Cutting a C₂₃H₁₅ cation with five hexagons into fragments: lower bounds in the Hubbard model

The neutral parent is C₂₃H₁₅, with the SMILES [CH2]c1c(-c2ccccc2)cc2ccc3cccc4ccc1c2c34. Its 23 carbons, numbered in that order, have one π orbital each, and the 27 bonds are 1–2–…–9, 10–11–…–23, 2–21, 3–10, 4–9, 11–22, 14–23 and 18–23. The Hamiltonian is H = −t Σ hᵢⱼ + U Σ nᵢ↑nᵢ↓, where hᵢⱼ = Σσ (c†ᵢσ cⱼσ + h.c.) hops along a bond. Here t = 1 and U = 6, so energies are in units of t.

We bound E₀, the lowest energy of this finite lattice model with 22 π electrons, using interacting pieces of at most six atoms.

Bounds are rounded outwards (lower ones down, upper ones up, after a tiny safety margin that can shift even round values). Gaps and percentages come from the printed numbers.

From above, the best determinant found, with Sᶻ = 1, gives −9.542 and a matrix-product state of bond dimension 300 gives E₀ ≤ −12.683, with a hopping energy of −21.3. For a lower bound, put xᵢ = nᵢ − 1 and qᵢ = xᵢ²/2. Since Σxᵢ = −1, the on-site terms equal 6Σqᵢ − 3, and any multiple μ(Σxᵢ + 1) can be subtracted. If H is cut into pieces, E₀ is at least the sum of their lowest eigenvalues, each taken over all electron numbers N and spins S (Anderson's bound).

Start with the bonds. Each term is shared equally among those of the 27 pieces that contain it. Here μ = −3. Like pieces share a row.

piece | how many | N, S | energy ≥
−h₁₂ + 6q₁ + 2q₂ + 3x₁ + x₂ | 1 | 1, 1/2 | −1.0001
−h₂₃ + 2(q₂ + q₃) + x₂ + x₃ | 8 | 2, 0 | −1.2361
−h₃,₁₀ + 2q₃ + 3q₁₀ + x₃ + (3/2)x₁₀ | 10 | 2, 0 | −1.1249
−h₅₆ + 3(q₅ + q₆) + (3/2)(x₅ + x₆) | 8 | 1, 1/2 or 2, 0 | −1.0001

So E₀ ≥ −1.0001 − 8×1.2361 − 10×1.1249 − 8×1.0001 = −30.1387. The pieces' ground states disagree: ⟨q₂⟩ is 0.138 in {2, 3} but 0.250 in {1, 2} (the symmetry-averaged trial state has 0.098). Moving a little of a term to the piece where it contributes the higher energy raises the sum.

The next table tunes the shares, then adds a free-electron piece that spans the whole graph (its minimum is −Σ|one-electron levels|), and then lets overlapping pieces trade terms Sᵢ·Sⱼ, xᵢxⱼ and longer hops that cancel in the sum. Each entry has its own tuned μ. A piece that lies inside a larger one is dropped. A linking piece is a bond that those rings miss, with its neighbours if that makes at most six.

pieces | how many | atoms in each | equal | tuned | free piece | trades | gap/hopping energy | seconds
bonds | 27 | 2 | −30.14 | −29.99 | −24.96 | −24.96 | 58% | 6.2
stars (an atom and its neighbours) | 22 | 3–4 | −18.17 | −16.26 | −16.26 | −16.16 | 16% | 11
connected triples | 40 | 3 | −20.42 | −18.93 | −18.87 | −18.68 | 28% | 18
hexagons with linking pieces | 7 | 4–6 | −16.16 | −15.36 | −15.36 | −15.24 | 12% | 37
connected sets of four | 69 | 4 | −19.90 | −15.76 | −15.76 | −15.50 | 13% | 230
bonds with all their neighbours | 26 | 4–6 | −17.65 | −15.14 | −15.14 | −14.84 | 10% | 140

For the bonds with all their neighbours, the three steps remove 51%, 0% and 6% of the equal shares' gap.

Here is a whole certificate on the hexagons with linking pieces, with the shares from the column “tuned” rounded. Here μ = −1.7, which leaves a constant of −1.3. A piece's slack is its mean in the trial state less its bound.

piece | copies | N, S | energy ≥ | slack
−h₁₂ − 0.5h₂₃ − 0.8h₂,₂₁ + 6q₁ + 4.7q₂ + 0.5q₃ + 1.2q₂₁ + 1.7x₁ + 1.2x₂ + 0.2x₃ + 0.3x₂₁ | 1 | 3, 1/2 | −1.264 | 0.277
−0.3h₂₃ − h₃₄ − 0.4(h₃,₁₀ + h₄₅ + h₄₉) + 0.4q₂ + 4.3q₃ + 3.9q₄ + 0.8(q₅ + q₉ + q₁₀) + 0.1x₂ + x₃ + 0.9x₄ + 0.2(x₅ + x₉ + x₁₀) | 1 | 6, 0 | −1.259 | 0.354
−0.2(h₂₃ + h₂,₂₁) − 0.6h₃,₁₀ − h₁₀,₁₁ − 0.5h₁₁,₂₂ − 0.3h₂₁,₂₂ + 0.9q₂ + 1.2q₃ + 5.2q₁₀ + 3.3q₁₁ + 1.3(q₂₁ + q₂₂) + 0.4x₂ + 0.5x₃ + 1.5x₁₀ + 0.6x₁₁ + 0.3x₂₁ + 0.2x₂₂ | 1 | 5, 1/2 | −1.636 | 0.534
−0.6(h₄₅ + h₄₉) − (h₅₆ + h₆₇ + h₇₈ + h₈₉) + 2.1q₄ + 5.2(q₅ + q₉) + 6(q₆ + q₇ + q₈) + 0.8x₄ + 1.5(x₅ + x₉) + 1.7(x₆ + x₇ + x₈) | 1 | 5, 1/2 | −2.378 | 0.092
−(h₁₁,₁₂ + h₁₂,₁₃ + h₁₃,₁₄) − 0.5h₁₁,₂₂ − 0.6h₁₄,₂₃ − 0.4h₂₂,₂₃ + 2.7q₁₁ + 6(q₁₂ + q₁₃) + 3.1q₁₄ + 2q₂₂ + 2.2q₂₃ + 1.1x₁₁ + 1.7(x₁₂ + x₁₃) + 0.9x₁₄ + 0.6x₂₂ + 0.5x₂₃ | 1 | 6, 0 | −2.452 | 0.556
−(h₁₄,₁₅ + h₁₅,₁₆ + h₁₆,₁₇ + h₁₇,₁₈) − 0.4(h₁₄,₂₃ + h₁₈,₂₃) + 2.9q₁₄ + 6(q₁₅ + q₁₆ + q₁₇) + 3q₁₈ + 1.5q₂₃ + 0.8(x₁₄ + x₁₈) + 1.7(x₁₅ + x₁₆ + x₁₇) + 0.5x₂₃ | 1 | 5, 1/2 | −2.474 | 0.414
−(h₁₈,₁₉ + h₁₉,₂₀ + h₂₀,₂₁) − 0.6(h₁₈,₂₃ + h₂₂,₂₃) − 0.7h₂₁,₂₂ + 3q₁₈ + 6(q₁₉ + q₂₀) + 3.5q₂₁ + 2.7q₂₂ + 2.3q₂₃ + 0.9(x₁₈ + x₂₂) + 1.7(x₁₉ + x₂₀) + 1.1x₂₁ + 0.7x₂₃ | 1 | 6, 0 | −2.684 | 0.537

So E₀ ≥ −1.3 − 1.264 − 1.259 − 1.636 − 2.378 − 2.452 − 2.474 − 2.684 = −15.447. The slacks add up to 2.764, which is this certificate's gap, and 20% of that lies in the piece on {11, 12, 13, 14, 22, 23}. The best entry in the table of all the cuts gives −14.84 ≤ E₀ ≤ −12.683.